Two electrons in a plane and a fixed charge of −2 in a trap, odd under reflection: from a local energy fitted at a few configurations to a proof

Electrons 1 and 2 move in the xy plane around a fixed centre of charge −2. Their distances from it are a and b, and from each other u, and ∇ acts on the coordinates of both. A harmonic trap of frequency 0.15 pulls both towards the centre. E is the lowest level with orbital angular momentum 0 whose spatial wave function is odd under y → −y. In atomic units
  H = −∇²/2 + V, with V = 2/a + 2/b + 1/u + 9a²/800 + 9b²/800.
A large variational calculation gives E ≈ 1.79994 (computed). The task is to prove a lower bound without a basis set.

Use Hylleraas's coordinates s = a + b, t = a − b and u. Let p = ab, and let c = (a² + b² − u²)/(2ab) be the cosine of the angle at the centre. So V = 1/u + 2s/p + 9s²/1600 + 9t²/1600, and the configurations are |t| ≤ u ≤ s. The Cartesian coordinates x₁, y₁, x₂, y₂ are measured from the centre. The lowest state is unique and has no nodes beyond those that its symmetry forces, so it is χ times a function of s, t and u that is even in t, where χ = x₁y₂ − y₁x₂. As ∇²χ = 0, ∇²(χf) = χΔf, where Δf = ∇²f + 2∇χ·∇f/χ. Then
  |∇s|² = 2, |∇t|² = 2, |∇u|² = 2, ∇s·∇t = 0, ∇s·∇u = s(1 − c)/u, ∇t·∇u = t(1 + c)/u, Δs = 3s/p, Δt = −3t/p, Δu = 6/u.

The local energy of φ = χ exp(−S) is
  W = Hφ/φ = V + ΔS/2 − |∇S|²/2.
For any state ψ of this form, integration by parts gives ⟨ψ|H − W|ψ⟩ = ∫|∇ψ − ψ∇φ/φ|²/2 ≥ 0, so E ≥ inf W (Barta's inequality). Here S must be finite inside the region. It may have cusps, but no kink across a surface, which would add a delta function to W. It is easy to choose the coefficients that maximize the lowest W on a sample of configurations, but that proves nothing, since the optimum tends to push W down wherever it is not sampled. So minimize W numerically to find a counterexample, a simple configuration where W is lower, add it to the sample, and optimize again. The coefficients are rounded one at a time, optimizing the rest again. Rounding can lower W a little. The final bound is a round number just below inf W, and its gap to E comes from the printed numbers. Where W can diverge, the constraint is that its leading coefficient is not negative. Limits are for ε → 0⁺.

Take S = αs + βu + γ(a² + b²) + δ ln(300 + s² + t²) + η ln(20 + s + u), for which
  ∂S/∂s = α + γa + γb + η/(20 + s + u) + 2δs/(300 + s² + t²),
  ∂S/∂t = γa − γb + 2δt/(300 + s² + t²),
  ∂S/∂u = β + η/(20 + s + u),
  ΔS = 6β/u + 16γ + 3αs/p + 6η/(u(20 + s + u)) + 3ηs/(p(20 + s + u)) − 4η/(20 + s + u)² − 2ηs(1 − c)/(u(20 + s + u)²) + 8δ/(300 + s² + t²) + 6δs²/(p(300 + s² + t²)) − 6δt²/(p(300 + s² + t²)) − 8δs²/(300 + s² + t²)² − 8δt²/(300 + s² + t²)².
The last two terms of S were picked by scanning about 55 simple ones, with constants sized from the variational wave function. That scan already optimized S over all configurations, and proved E ≥ 1.7861 with
  S = −0.415s + 0.07u + 0.066(a² + b²) + 7 ln(300 + s² + t²) − 8 ln(20 + s + u).
Here the coefficients are found again from a sample, and the known optimum's gap to E sets how finely to round, and when to stop.

Begin with a sample of typical configurations, drawn at random from the variational wave function and moved to the nearest points of a coarse grid:
  s = 9, t = 1, u = 7 (102° apart as seen from the centre): W ≈ 1.504 + 0.675α + 0.4286β + 8γ + 0.03964δ + 0.02792η − (α + 0.7714β + 9γ + 0.04712δ + 0.04921η)² − (0.6363β + 0.0898γ + 0.0004702δ + 0.01768η)² − (0.996γ + 0.005214δ)²
  s = 13, t = 1, u = 7 (65° apart as seen from the centre): W ≈ 1.718 + 0.4643α + 0.4286β + 8γ + 0.03096δ + 0.02041η − (α + 0.5306β + 13γ + 0.05532δ + 0.03827η)² − (0.8476β + 0.1204γ + 0.0005123δ + 0.02119η)² − (0.9927γ + 0.004224δ)²
  s = 7, t = 1, u = 3 (48° apart as seen from the centre): W = −α² − 7αβ/9 − 14αγ − 2αδ/25 − 5αη/54 − β² − 6βγ − 6βδ/175 − 5βη/54 − 50γ² − 4γδ/7 − 2γη/3 − 2δ²/1225 − 2δη/525 − η²/324 + 7α/8 + β + 8γ + 54δ/1225 + 77η/1296 + 57/32
  s = 8, t = 0, u = 6 (97° apart as seen from the centre): W ≈ 1.5267 + 0.75α + 0.5β + 8γ + 0.042024δ + 0.033737η − (α + 0.75β + 8γ + 0.043956δ + 0.051471η)² − (0.66144β + 0.019454η)²
  s = 6, t = 1, u = 5 (112° apart as seen from the centre): W ≈ 1.7796 + 1.0286α + 0.6β + 8γ + 0.046175δ + 0.048741η − (α + 0.82286β + 6γ + 0.035608δ + 0.058802η)² − (0.56825β + 0.11062γ + 0.00065647δ + 0.018331η)² − (0.99386γ + 0.0058983δ)²
  s = 11, t = 4, u = 10 (127° apart as seen from the centre): W ≈ 1.7087 + 0.62857α + 0.3β + 8γ + 0.033744δ + 0.020411η − (α + 0.88β + 11γ + 0.050343δ + 0.045854η)² − (0.47497β + 0.67372γ + 0.0030834δ + 0.011585η)² − (3.9429γ + 0.018045δ)²

Round 1. The best coefficients for the sample are about η = −18, δ = 3.7, γ = 0.064, β = 0.42 and α = 0.029, and the lowest W in it is then 1.8036. That is above the computed E, so W must be lower somewhere else.
A counterexample is s = ε + ε², t = 0, u = ε² (both at the centre, in the same direction from the centre), where
  ε²W → 3β + 3η/20 + 1.
With these coefficients that is −0.44, so W → −∞. Add it to the sample.

Round 2. The best coefficients for the sample are about η = −11.5, δ = 0.9, γ = 0.0835, β = 0.242 and α = −0.207, and the lowest W in it is then 1.7981.
A counterexample is s = 1/ε, t = 0, u = 1/ε (both far away, in line on opposite sides of the centre), where
  ε²W → 9/1600 − γ².
With these coefficients that is −0.0013, so W → −∞. Add it to the sample.

Round 3. The best coefficients for the sample are about η = −10.5, δ = 3.3, γ = 0.075, β = 0.192 and α = −0.257, and the lowest W in it is then 1.7969.
A counterexample is s = 23, t = 0, u = 23 (in line on opposite sides of the centre), where
  W ≈ 3.367 + 0.2609α + 0.1304β + 8γ + 0.01622δ + 0.005011η − (α + β + 23γ + 0.05549δ + 0.0303η)².
With these coefficients that is 1.600. Add it to the sample.

Round 4. The best coefficients for the sample are about η = −9.9, δ = 4.6, γ = 0.07, β = 0.164 and α = −0.28, and the lowest W in it is then 1.7959.
A counterexample is s = 15, t = 0, u = 15 (in line on opposite sides of the centre), where
  W ≈ 1.8656 + 0.4α + 0.2β + 8γ + 0.027211δ + 0.0104η − (α + β + 15γ + 0.057143δ + 0.04η)².
With these coefficients that is 1.7273. Add it to the sample.

Round 5. The best coefficients for the sample are about η = −8.3, δ = 6.1, γ = 0.069, β = 0.082 and α = −0.38, and the lowest W in it is then 1.7937.
A counterexample is s = 14, t = 5, u = 14 (in line on opposite sides of the centre), where
  W ≈ 1.9695 + 0.49123α + 0.21429β + 8γ + 0.027453δ + 0.012962η − (α + β + 14γ + 0.053743δ + 0.041667η)² − (5γ + 0.019194δ)².
With these coefficients that is 1.7763. Add it to the sample.

Round 6. The best coefficients for the sample are about η = −8.9, δ = 7.6, γ = 0.058, β = 0.112 and α = −0.323, and the lowest W in it is then 1.7931.
A counterexample is s = 12, t = 0, u = 12 (in line on opposite sides of the centre), where
  W ≈ 1.56 + 0.5α + 0.25β + 8γ + 0.033114δ + 0.014979η − (α + β + 12γ + 0.054054δ + 0.045455η)².
With these coefficients that is 1.7675. Add it to the sample.

Round 7. The best coefficients for the sample are about η = −7.9, δ = 7.1, γ = 0.065, β = 0.063 and α = −0.397, and the lowest W in it is then 1.7922.
A counterexample is s = 11, t = 0, u = 7 (79° apart as seen from the centre), where
  W ≈ 1.55075 + 0.545455α + 0.428571β + 8γ + 0.035274δ + 0.0233658η − (α + 0.636364β + 11γ + 0.0522565δ + 0.0430622η)² − (0.771389β + 0.0202997η)².
With these coefficients that is 1.7833. Add it to the sample.

Round 8. The best coefficients for the sample are about η = −8.5, δ = 7.3, γ = 0.064, β = 0.093 and α = −0.4006, and the lowest W in it is then 1.7897.
A counterexample is s = 12, t = 4, u = 12 (in line on opposite sides of the centre), where
  W ≈ 1.7333 + 0.5625α + 0.25β + 8γ + 0.031758δ + 0.0164η − (α + β + 12γ + 0.052174δ + 0.045455η)² − (4γ + 0.017391δ)².
With these coefficients that is 1.7821. Add it to the sample.

Round 9. The best coefficients for the sample are about η = −7.9, δ = 6.3, γ = 0.069, β = 0.064 and α = −0.407, and the lowest W in it is then 1.7872.
No configuration is much lower now. With S = −0.407s + 0.064u + 0.069(a² + b²) + 6.3 ln(300 + s² + t²) − 7.9 ln(20 + s + u), the inequality W ≥ 1.7854, with its denominators cleared, was verified rigorously for all configurations by Bernstein subdivision. That proves E ≥ 1.7854, which leaves a gap of 0.015 to the computed E. This bound is worse than the 1.7861 that the scan had already proved. Without rounding, the lowest W in the sample could reach 1.7876 (computed). So no coefficients can give more than about that, and the rest of the gap needs more terms.